Relaxation rate of a kinetically constrained three-state chain

In equilibrium the sites of an infinite chain independently hold 0, 1 or 2, with probabilities 1/2, 1/4 and 1/4. Site i is redrawn at rate 1 in the surroundings 0·0, 0·1, 0·2, 1·1, 2·0, 2·1, 2·2 and at rate 2 in the surroundings 1·0 (the dot is site i), and is frozen otherwise. Bound the generator's gap Δ.

All bounds are rounded outwards (lower ones down, upper ones up). The percentage width comes from the printed bounds, as does the percentage after “at least”, which is rounded down.

Minus the generator is H = Σhᵢ, where hᵢ = g(1 − average over site i), and the rate g depends on the context, which is written with a dot for that site. A site with 1 on its right is always mobile, so that string can spread to free any site, and only constants are invariant.

On 2 free sites (in parentheses) between fixed ones, the slowest blocks of H are
0(00,01,02,10,11,12,20,21,22)2 (and 1 more with this spectrum): [[4,−1,−1,−1,0,0,−1,0,0], [−2,5,−1,0,−1,0,0,−1,0], [−2,−1,5,0,0,−1,0,0,−1], [−2,0,0,3,0,0,−1,0,0], [0,−2,0,0,3,0,0,−1,0], [0,0,−2,0,0,3,0,0,−1], [−2,0,0,−1,0,0,5,−1,−1], [0,−2,0,0,−1,0,−2,6,−1], [0,0,−2,0,0,−1,−2,−1,6]]/4, eigenvalues 0, 1/2 (×2), 1 (×2), 3/2 (×2), 2 (×2)
1(00,01,02,10,11,20,21,22)2: [[6,−1,−1,−2,0,−2,0,0], [−2,5,−1,0,−1,0,−1,0], [−2,−1,3,0,0,0,0,0], [−4,0,0,6,0,−2,0,0], [0,−2,0,0,3,0,−1,0], [−4,0,0,−2,0,8,−1,−1], [0,−2,0,0,−1,−2,6,−1], [0,0,0,0,0,−2,−1,3]]/4, characteristic polynomial x(4x³ − 20x² + 29x − 11)(32x⁴ − 160x³ + 274x² − 190x + 45), eigenvalues 0, 0.528, 0.593, 0.862, 1.39, …

A short certificate, checked exactly, is M = 0.5{h₁,h₂} + 0.5{h₂,h₃} + {h₁,h₃} + ΣᵢΣ_P aᵢ(P) g(P) Pᵢ ≥ 0, where h = Σg(P) P, with one projector P for each context:
context | g | a₁, a₂, a₃ | g − Σa
0·0 | 1 | 0.27, 0.1, 0.17 | 0.46
0·1 | 1 | 0.25, 0.16, 0.13 | 0.46
0·2 | 1 | −0.3, 0.47, 0.37 | 0.46
1·0 | 2 | 0.71, 0.95, −0.12 | 0.46
1·1 | 1 | 0.25, 0.45, −0.16 | 0.46
2·0 | 1 | 0.1, 0.2, 0.24 | 0.46
2·1 | 1 | 0.25, 0.07, 0.22 | 0.46
2·2 | 1 | −0.15, 0.48, 0.21 | 0.46
The anticommutators have total weight 1 at each distance up to 2, as in H², and farther terms commute and have products ≥ 0. So the translates of M add up to at most H² − 0.46H, and Δ ≥ 0.46.

Upper bounds. A test function Σₓe^(ikx)uₓ gives Δ ≤ f/S, its Dirichlet form over its variance, per site. Below, [w] is 1 where the string w occurs and 0 elsewhere. For u = [0] at k = 0, f sums probability × rate × |change|² over one direction of each move that contributes: 0(1→0) 1/8 × 1/2 × 1; 0(2→0) 1/8 × 1/2 × 1; 1(1→0)0 1/32 × 1 × 1; 1(1→0)1 1/64 × 1/2 × 1; 1(2→0)0 1/32 × 1 × 1; 1(2→0)1 1/64 × 1/2 × 1; 2(1→0) 1/16 × 1/2 × 1; 2(2→0) 1/16 × 1/2 × 1. S is the Fourier sum of the covariances at all distances. The best few distinct bounds from each length of string, with k the best multiple of π/2 or π/3 for each u:
u | mean | covariance at distance 0, 1, … | k | S | f | Δ ≤
[0] | 1/2 | 1/4 | 0 | 1/4 | 17/64 | 17/16
[02] | 1/8 | 7/64, −1/64 | π | 9/64 | 11/64 | 11/9
[22] | 1/16 | 15/256, 3/256 | 0 | 21/256 | 27/256 | 9/7
[020] | 1/16 | 15/256, −1/256, 1/256 | π | 19/256 | 7/64 | 28/19
[122] | 1/64 | 63/4096, −1/4096, −1/4096 | π | 63/4096 | 41/2048 | 82/63
Optimizing u on 1, 2, 3, 4, 5 sites (2, 6, 18, 54, 162 parameters, 0.09 s) gives Δ ≤ 17/16, 1.02, 0.857, 0.81664, 0.81650 at k = 0, π, π, π, π.

Lower bounds. Let εₘ be the least nonzero level of m consecutive terms with the worst fixed boundary. Terms more than 1 apart commute, so their products are ≥ 0, and ‖h‖ ≤ 2. Squaring the block and adding its translates, as Knabe did, then gives Δ ≥ (mεₘ − 2)/(m − 1), which no length below makes positive. Gosset and Mozgunov's weights j(m + 1 − j) on the terms give (35/32)(ε₅ − 2/7) at m = 5. More flexibly, a semidefinite program makes Σᵢⱼhᵢhⱼ/(m − |i − j|) − γΣhᵢ/m + Y⊗1 − 1⊗Y ≥ 0 on the block, where Y acts on the excited states of m − 1 terms, within each class of strings that they connect. Over all translates Y cancels and only distant products are missing, so H² ≥ γH and Δ ≥ γ.
m | largest matrix | εₘ ≥ | that boundary | Gosset–Mozgunov | unknowns in Y | γ | seconds
2 | 9 | 1/2 | 0…2 | none | 24 | 0.314 | 0.03
3 | 27 | 0.3488 | 1…2 | none | 316 | 0.668 | 0.1
4 | 81 | 0.3633 | 1…2 | none | 3159 | 0.81620 | 7
5 | 243 | 0.3633 | 1…2 | 0.0848 | – | not run | 0.2

What mattered at m = 3. Each version of that inequality is limited by a worst block state (uncertified), whose products at distance 0, 1, … add up to about the best γ, in units of its energy. With Y = 0 it has 22, 48, 30% of its energy on successive terms, whereas Y forces equal shares.
version | % of its energy in the leading contexts | products by distance | γ
Y = 0 | 0·2: 29, 2·2: 24, 1·0: 23, 1·1: 19, the rest: 5 | 1.226, −1.268, 0.002 | none
no products beyond distance 1 | 0·2: 19, 2·0: 15, 2·2: 15, 1·0: 13, the rest: 38 | 1.125, −0.672 | 0.453
full | 2·0: 19, 2·1: 14, 2·2: 13, 0·2: 13, the rest: 41 | 1.118, −0.568, 0.118 | 0.668

So 0.81620 ≤ Δ ≤ 0.81650, a width of 0.037% of the upper bound. The level ε₅ ≤ 0.3634, with ≈0, <1, 25, 51, 24% of its energy on successive terms, lies at least 55% below Δ: the ends put it inside the bulk gap.